Replacing an exponential by a rational function for a Gaussian well on the line

(a) A particle on the line has H = −d²/dx² + V with V = x² − 20e^(−x²) (ħ²/2m = 1). E₀ is its lowest energy. Enclose E₀ using only rational arithmetic for the lower bound.
(b) E₀ is its lowest energy among odd states. The rest is as in (a).

Bounds are rounded outwards (lower ones down, upper ones up). Gaps and percentages come from the rounded numbers as printed.

(a) The ground state has no node, so work among even states.

For real W(x), integrating ‖ψ′ + Wψ‖² by parts gives H = A†A + U, with A = d/dx + W and U = V + W′ − W² (W(0) = 0 leaves no boundary term). As A†A ≥ 0, E₀ ≥ inf U, and a number lies under U if the difference can be written with no negative term. Cutting the series of e^(x²) makes the well deeper, so V may be replaced by a rational function under it.

With V ≥ x² − 20/(1 + x²) and W = 31x/(4(x² + 2)),
  W′ − W² = −31(35x² − 8)/(16(x² + 2)²)
  (x² + 1)(x² + 2)²(U + 129/8) = x⁸ + 169x⁶/8 + 13x⁴/16 + 11x²/16 ≥ 0
so E₀ ≥ −129/8 = −16.125.

With V ≥ x² − 20/(1 + x² + x⁴/2) and W = 163x/(10(x² + 4)),
  W′ − W² = −163(173x² − 40)/(100(x² + 4)²)
  (x² + 4)²(x⁴ + 2x² + 2)(U + 637/40) = x¹⁰ + 1037x⁸/40 − 4437x⁶/50 + 5067x⁴/100 + 2141x²/50 = x²(x² − 5/3)²(x⁴ + 3511x²/120 + 201/100) + 4x²(x² − 3)² + 523x⁴/5400 + 371x²/300 ≥ 0
so E₀ ≥ −637/40 = −15.925.

With V ≥ x² − 20/(1 + x² + x⁴/2 + x⁶/6) and W = 251x/(15(x² + 4)),
  W′ − W² = −502(133x² − 30)/(225(x² + 4)²)
  (x² + 4)²(x⁶ + 3x⁴ + 6x² + 6)(U + 949/60) = x¹² + 1609x¹⁰/60 − 69079x⁸/900 + 943x⁶/150 + 8651x⁴/150 + 2608x²/75 = x²(x² − 9/5)²(x⁶ + 365x⁴/12 + 5311x²/180 + 2608/243) + 78347x⁶/24300 + 9617x⁴/13500 ≥ 0
so E₀ ≥ −949/60 > −15.817.

Upper bound. With the true V, ψ = e^(−ax²/2) has ⟨H⟩ = a/2 + 1/(2a) − 20(a/(a + 1))^(1/2), least near a = 3.90. For a = 4, E₀ ≤ 2 + 1/8 − 20(4/5)^(1/2) = 17/8 − 8√5 < −15.763.

So −15.817 ≤ E₀ ≤ −15.763, a gap of 2.8% of the kinetic energy (1.94). Numerically (uncertified) E₀ ≈ −15.7728. On the same scale the lower bounds −16.125, −15.925 and −15.817 miss it by 18%, 7.8% and 2.3%, and the upper by 0.51%.

(b) Writing ψ = xf(|x|) makes f a radial function in 3 dimensions, with ∇²f = f″ + 2f′/x and weight x². Below, x stands for |x|.

For real W(x), integrating ‖f′ + Wf‖² by parts gives H = A†A + U, with A = d/dx + W and U = V + div W − W², where div W = W′ + 2W/x (it is enough to treat f that vanish near x = 0).

With V ≥ x² − 20/(1 + x²) and W = 7x/(x² + 2),
  div W − W² = −42(x + 1)(x − 1)/(x² + 2)²
  (x² + 1)(x² + 2)²(U + 48/5) = x⁸ + 73x⁶/5 − 6x⁴ + 4x²/5 + 2/5 = (x² − 1/2)²(x⁴ + 48x²/5 + 8/5) + 6x⁶ + 7x⁴/4 ≥ 0
so E₀ ≥ −48/5 = −9.6.

With V ≥ x² − 20/(1 + x² + x⁴/2) and W = 8x/(x² + 2),
  div W − W² = −8(7x² − 6)/(x² + 2)²
  (x² + 2)²(x⁴ + 2x² + 2)(U + 87/10) = x¹⁰ + 147x⁸/10 + 51x⁶/5 + 169x⁴/5 − 144x²/5 + 28/5 = x²(x² − 1/3)²(x⁴ + 461x²/30 + 61/3) + (2465/54)(x² − 7/20)² + 161x²/180 + 7/864 ≥ 0
so E₀ ≥ −87/10 = −8.7.

With V ≥ x² − 20/(1 + x² + x⁴/2 + x⁶/6) and W = 123x/(8(x² + 4)),
  div W − W² = −123(115x² − 96)/(64(x² + 4)²)
  (x² + 4)²(x⁶ + 3x⁴ + 6x² + 6)(U + 271/32) = x¹² + 623x¹⁰/32 − 5239x⁸/64 + 833x⁶/64 + 3687x⁴/32 + 4365x²/32 = x²(x² − 5/2)²(x⁶ + 783x⁴/32 + 2191x²/64 + 873/40) + 6037x⁶/640 + 2657x⁴/256 ≥ 0
so E₀ ≥ −271/32 > −8.47.

Upper bound. With the true V, f = e^(−ax²/2) has ⟨H⟩ = 3a/2 + 3/(2a) − 20(a/(a + 1))^(3/2), least near a = 3.39. For a = 7/2, E₀ ≤ 21/4 + 3/7 − 20(7/9)^(3/2) < −8.04.

So −8.47 ≤ E₀ ≤ −8.04, a gap of 8.6% of the kinetic energy (5.02). Numerically (uncertified) E₀ ≈ −8.090. On the same scale the lower bounds −9.60, −8.70 and −8.47 miss it by 30%, 12% and 7.6%, and the upper by 1.0%.